Critical couplings of two, three and many bosons with the attraction (1/r)e^(−r) + r²e^(−3r)

In the 3D continuum (ħ = 1), N bosons have H = Σ pᵢ²/2 − gΣ v(rᵢⱼ), with v = (1/r)e^(−r) + r²e^(−3r). Let g(N) be the infimum of the g at which H takes negative values. Bound g(3), and compare with g(2).

Final and intermediate bounds are rounded outwards (lower ones down, upper ones up), with the terms of ⟨v⟩ rounded down and the closing ranges of g inwards. Gaps come from the printed bounds.

1. Reduction to a pair. Since Σ pᵢ² ≥ Σ (pᵢ − pⱼ)²/N, H is at least 2/N of a sum of two-body Hamiltonians with coupling Ng/2. So g(N) ≥ 2g(2)/N. As v ≥ 0, by Birman and Schwinger 1/g(2) is the largest eigenvalue of the s-wave kernel K = √v(r)·min(r, r′)·√v(r′) on r > 0. No eigenvalue is negative, so the largest lies between tr K²/tr K and √(tr K²) ≤ tr K.

2. The trace. tr K = ∫rv dr = 1 + 2/27 = 29/27, so g(2) ≥ 0.9310 and g(3) ≥ 2·0.9310/3 = 931/1500 ≥ 0.620.

3. The trace of the square. tr K² = 2∫vI dr, where I = ∫₀ʳ s²v ds = 89/81 − (1 + r)e^(−r) − (8/81 + 8r/27 + 4r²/9 + 4r³/9 + r⁴/3)e^(−3r). The 1/r terms give ∫Σ c·e^(−ar)dr/r = −Σ c ln a, as Σc = 0. Collecting equal exponents, tr K² = 2(−1/2 + 178/2187 − 77/432 − 11/1944 + ln(2) + (8/81)·ln(4)) ≈ 0.45511. So 1.482 ≤ 1/√(tr K²) ≤ g(2) ≤ tr K/tr K² ≤ 2.361, and g(3) ≥ 2·1.482/3 = 0.988.

4. Three bosons. In exp(−(3/8)(r₁₂ + r₁₃ + r₂₃)), integrating out the third particle gives r₁₂ the density (27r²/56 + 81r³/224 + 81r⁴/896)e^(−3r/2), so ⟨v⟩ ≥ 0.07714 + 0.04628 + 0.01388 + 0.00627 + 0.00522 + 0.00174 = 0.15053. By parts, the kinetic energy for each pair is (3/8)⟨1/r⟩ = 45/224, and ⟨H⟩ < 0 once g⟨v⟩ exceeds it. So g(3) ≤ (45/224)/0.15053 ≤ 1.335.

5. Many bosons. With all in e^(−r), r₁₂ has the density (r²/2 + r³ + 2r⁴/3)e^(−2r), so ⟨v⟩ ≥ 0.05555 + 0.07407 + 0.04938 + 0.00384 + 0.00768 + 0.00614 = 0.19666. The relative kinetic energy is (1/2)(N − 1), against gN(N − 1)⟨v⟩/2. So N·g(N) ≤ 1/0.19666 ≤ 5.085, while step 1 gives N·g(N) ≥ 2.964.

Result: 0.988 ≤ g(3) ≤ 1.335. Relative to the lower bound on g(2), 1.482, the gaps are 48.2% (trace) and 23.4% (trace of the square). For 1.335 < g < 1.482, three bind and two don't. For 0.848 < g < 0.988, six have negative energy and three don't. Numerically g(2) ≈ 1.544 (uncertified).

Second case. N bosons have H = Σ pᵢ²/2 − gΣ v(rᵢⱼ), with v = (1/r)e^(−r) + 6r²e^(−3r).

1. Reduction to a pair. As in the last case.

2. The trace. tr K = ∫rv dr = 1 + 4/9 = 13/9, so g(2) ≥ 0.6923 and g(3) ≥ 2·0.6923/3 ≥ 0.461.

3. The trace of the square. tr K² = 2∫vI dr, where I = ∫₀ʳ s²v ds = 43/27 − (1 + r)e^(−r) − (16/27 + 16r/9 + 8r²/3 + 8r³/3 + 2r⁴)e^(−3r). Collecting equal exponents, tr K² = 2(−1/2 + 172/243 − 77/72 − 11/54 + ln(2) + (16/27)·ln(4)) ≈ 0.89865. So 1.054 ≤ 1/√(tr K²) ≤ g(2) ≤ tr K/tr K² ≤ 1.608, and g(3) ≥ 2·1.054/3 = 527/750 ≥ 0.702.

4. Three bosons. In exp(−(1/3)(r₁₂ + r₁₃ + r₂₃)), integrating out the third particle gives r₁₂ the density (64r²/189 + 128r³/567 + 256r⁴/5103)e^(−4r/3), so ⟨v⟩ ≥ 0.06219 + 0.03554 + 0.01015 + 0.03191 + 0.02454 + 0.00755 = 0.17188. By parts, the kinetic energy for each pair is (1/3)⟨1/r⟩ = 10/63, and ⟨H⟩ < 0 once g⟨v⟩ exceeds it. So g(3) ≤ (10/63)/0.17188 ≤ 0.924.

5. Many bosons. With all in e^(−0.8r), r₁₂ has the density (0.256r² + 0.4096r³ + 2048r⁴/9375)e^(−1.6r), so ⟨v⟩ ≥ 0.03786 + 0.04660 + 0.02868 + 0.01789 + 0.03112 + 0.02165 = 0.1838. The relative kinetic energy is 0.32(N − 1), against gN(N − 1)⟨v⟩/2. So N·g(N) ≤ 0.64/0.1838 ≤ 3.483, while step 1 gives N·g(N) ≥ 2.108.

Result: 0.702 ≤ g(3) ≤ 0.924. Relative to the lower bound on g(2), 1.054, the gaps are 43.9% (trace) and 21.1% (trace of the square). For 0.924 < g < 1.054, three bind and two don't. For 0.697 < g < 0.702, five have negative energy and three don't. Numerically g(2) ≈ 1.088 (uncertified).

Third case. N bosons have H = Σ pᵢ²/2 − gΣ v(rᵢⱼ), with v = (1/r)e^(−r) + 27r²e^(−3r).

1. Reduction to a pair. As in the last case.

2. The trace. tr K = ∫rv dr = 1 + 2 = 3, so g(2) ≥ 0.3333 and g(3) ≥ 2·0.3333/3 = 0.2222.

3. The trace of the square. tr K² = 2∫vI dr, where I = ∫₀ʳ s²v ds = 11/3 − (1 + r)e^(−r) − (8/3 + 8r + 12r² + 12r³ + 9r⁴)e^(−3r). Collecting equal exponents, tr K² = 2(−1/2 + 22/3 − 77/16 − 33/8 + ln(2) + (8/3)·ln(4)) ≈ 4.5715. So 0.4677 ≤ 1/√(tr K²) ≤ g(2) ≤ tr K/tr K² ≤ 0.6563, and g(3) ≥ 2·0.4677/3 = 0.3118.

4. Three bosons. In exp(−0.3(r₁₂ + r₁₃ + r₂₃)), integrating out the third particle gives r₁₂ the density (216r²/875 + 648r³/4375 + 648r⁴/21875)e^(−1.2r), so ⟨v⟩ ≥ 0.05100 + 0.02782 + 0.00758 + 0.12239 + 0.08742 + 0.02497 = 0.32118. By parts, the kinetic energy for each pair is 0.3⟨1/r⟩ = 9/70, and ⟨H⟩ < 0 once g⟨v⟩ exceeds it. So g(3) ≤ (9/70)/0.32118 ≤ 0.4004.

5. Many bosons. With all in e^(−0.8r), r₁₂ has the density (0.256r² + 0.4096r³ + 2048r⁴/9375)e^(−1.6r), so ⟨v⟩ ≥ 0.03786 + 0.04660 + 0.02868 + 0.08054 + 0.14007 + 0.09744 = 0.43119. The relative kinetic energy is 0.32(N − 1), against gN(N − 1)⟨v⟩/2. So N·g(N) ≤ 0.64/0.43119 ≤ 1.485, while step 1 gives N·g(N) ≥ 0.9354.

Result: 0.3118 ≤ g(3) ≤ 0.4004. Relative to the lower bound on g(2), 0.4677, the gaps are 38.1% (trace) and 18.9% (trace of the square). For 0.4004 < g < 0.4677, three bind and two don't. For 0.297 < g < 0.3118, five have negative energy and three don't. Numerically g(2) ≈ 0.4763 (uncertified).